Bound states of a network with eight attractive vertices and one lead

The wires are AB, BD, BE, FH, GI, IJ of length 1; AC, AH, AJ, CE, CF, DG, EF of length 2. A half-infinite lead starts at H. A continuous ψ has the energy ∫ψ′² + Σαψ(vertex)², with α = −3/2 at C, G and J; α = −1 at A, F, H and I; α = −1/2 at D; α = 0 at B and E. Count the levels λ = −κ² below the continuum, and bound them.

Bounds on λ and κ are rounded outwards (lower ones down, upper ones up), and for the supersolution κ coth κℓ is rounded down and κ/sinh κℓ up. Percentages and factors come from the printed bounds, and are rounded up.

For given vertex values, named after the vertices, the least energy is approached with ψ linear on the wires and nearly constant on the leads:

3A²/2 + 3B² + D² + 2E² + F² + H²/2 + I² − 2AB − AC − AH − AJ − 2BD − 2BE − CE − CF − DG − EF − 2FH − 2GI − 2IJ
= (D − B − G/2)² − (1/4)(G + 2B + 4I)² + (1/2)(H − A − 2F)² + 5(I + 2B/5 − J/5)² − (1/5)(J + 5A/2 − 2B)² + 3(B − 2A/3 − E/3)² + (11/12)(A − 6C/11 − 8E/11 − 12F/11)² − (3/11)(C + 19E/6 + 23F/6)² + (47/12)(E + 25F/47)² + (38/47)F².

With three negative squares, there are exactly three negative levels.

Cutting every wire at its midpoint lowers all levels, and forcing ψ = 0 at a vertex's neighbours raises the lowest. Either way, each attractive vertex is left at the centre of a star, whose κ solves one equation.

vertex | cut star | pinned star
A | κ[tanh(κ/2) + 3 tanh(κ)] = 1, κ ≤ 0.559 | unbound: Σ1/ℓ = 5/2 ≥ 1
C | κ[3 tanh(κ)] = 3/2, κ ≤ 0.772 | unbound: Σ1/ℓ = 3/2 ≥ 3/2
D | κ[tanh(κ/2) + tanh(κ)] = 1/2, κ ≤ 0.602 | unbound: Σ1/ℓ = 3/2 ≥ 1/2
F | κ[tanh(κ/2) + 2 tanh(κ)] = 1, κ ≤ 0.67 | unbound: Σ1/ℓ = 2 ≥ 1
G, J | κ[tanh(κ/2) + tanh(κ)] = 3/2, κ ≤ 1.133 | unbound: Σ1/ℓ = 3/2 ≥ 3/2
H | κ[1 + tanh(κ/2) + tanh(κ)] = 1, κ ≤ 0.562 | unbound: Σ1/ℓ = 3/2 ≥ 1
I | κ[2 tanh(κ/2)] = 1, κ ≤ 1.044 | unbound: Σ1/ℓ = 2 ≥ 1

So λ₁ ≥ −1.29. No pinned star binds, though the network does.

For given vertex values, the least energy plus κ²∫ψ² is a quadratic form. Its matrix Q has the diagonal α + κ×(leads) + Σκ coth κℓ and the off-diagonals −κ/sinh κℓ. At κ = 1.04, (κ coth κℓ, κ/sinh κℓ) is (1.336, 0.841) for ℓ = 1; (1.072, 0.264) for ℓ = 2. Rounded down and applied to (5, 4, 2, 9, 2, 1, 49, 1, 50, 48), Q gives

A: 3.552×5 − 0.841×4 − 0.264×(2 + 1 + 48) = 0.932
B: 4.008×4 − 0.841×(5 + 9 + 2) = 2.576
C: 1.716×2 − 0.264×(5 + 2 + 1) = 1.32
D: 1.908×9 − 0.841×4 − 0.264×49 = 0.872
E: 3.480×2 − 0.841×4 − 0.264×(2 + 1) = 2.804
F: 2.480×1 − 0.264×(2 + 2) − 0.841×1 = 0.583
G: 0.908×49 − 0.264×9 − 0.841×50 = 0.066
H: 2.448×1 − 0.264×5 − 0.841×1 = 0.287
I: 1.672×50 − 0.841×(49 + 48) = 2.023
J: 0.908×48 − 0.264×5 − 0.841×50 = 0.214

Such a positive vector with no negative row (a supersolution) makes Q positive semidefinite, so λ₁ ≥ −1.0816. In general Q has one negative pivot for each level below −κ². Take the pivots from A to J.

At κ = 1.029 they are 3.52, 3.79, 1.67, 1.71, 3.20, 2.38, 0.851, 2.10, 0.826, 0.0051, and at 1.028 the negative one is J's −0.00055, so −1.0589 ≤ λ₁ ≤ −1.0567.
At κ = 0.583 they are 2.24, 2.93, 0.543, 1.01, 1.72, 0.895, 0.140, −0.118, 1.41, 0.223, and at 0.582 the negative ones are H's −0.14 and J's −0.011, so −0.3399 ≤ λ₂ ≤ −0.3387.
At κ = 0.388 they are 1.84, 2.63, 0.156, 0.734, −0.615, 8.17, −0.083, 1.76, 10.1, 0.0014, and at 0.387 the negative ones are E's −0.65, G's −0.084 and J's −0.00048, so −0.15055 ≤ λ₃ ≤ −0.14976.

Against those upper bounds, κ² of the deepest cut stars overstates the binding energies by at most 22%, a factor of 3.8 and a factor of 7.3, and the supersolution, with κ set just above the numerical ground state's, overstates the first by at most 2.4%.

With R the inverse of the zero-energy form's matrix, changing one α by −1/Rᵥᵥ makes that form singular, and a level passes through zero.

vertex | α | Rᵥᵥ | the count becomes
A | −1 | 10/19 | 4 for α < −29/10 ≈ −2.90
B | 0 | 25/38 | 4 for α < −38/25 ≈ −1.52
C | −3/2 | 175/38 | 4 for α < −601/350 ≈ −1.72
D | −1/2 | 10/19 | 4 for α < −12/5
E | 0 | 23/38 | 4 for α < −38/23 ≈ −1.65
F | −1 | 47/38 | 4 for α < −85/47 ≈ −1.81
G | −3/2 | −42/19 | 2 for α ≥ −22/21 ≈ −1.05
H | −1 | 98/19 | 4 for α < −117/98 ≈ −1.19
I | −1 | 5/38 | 4 for α < −43/5
J | −3/2 | −105/38 | 2 for α ≥ −239/210 ≈ −1.14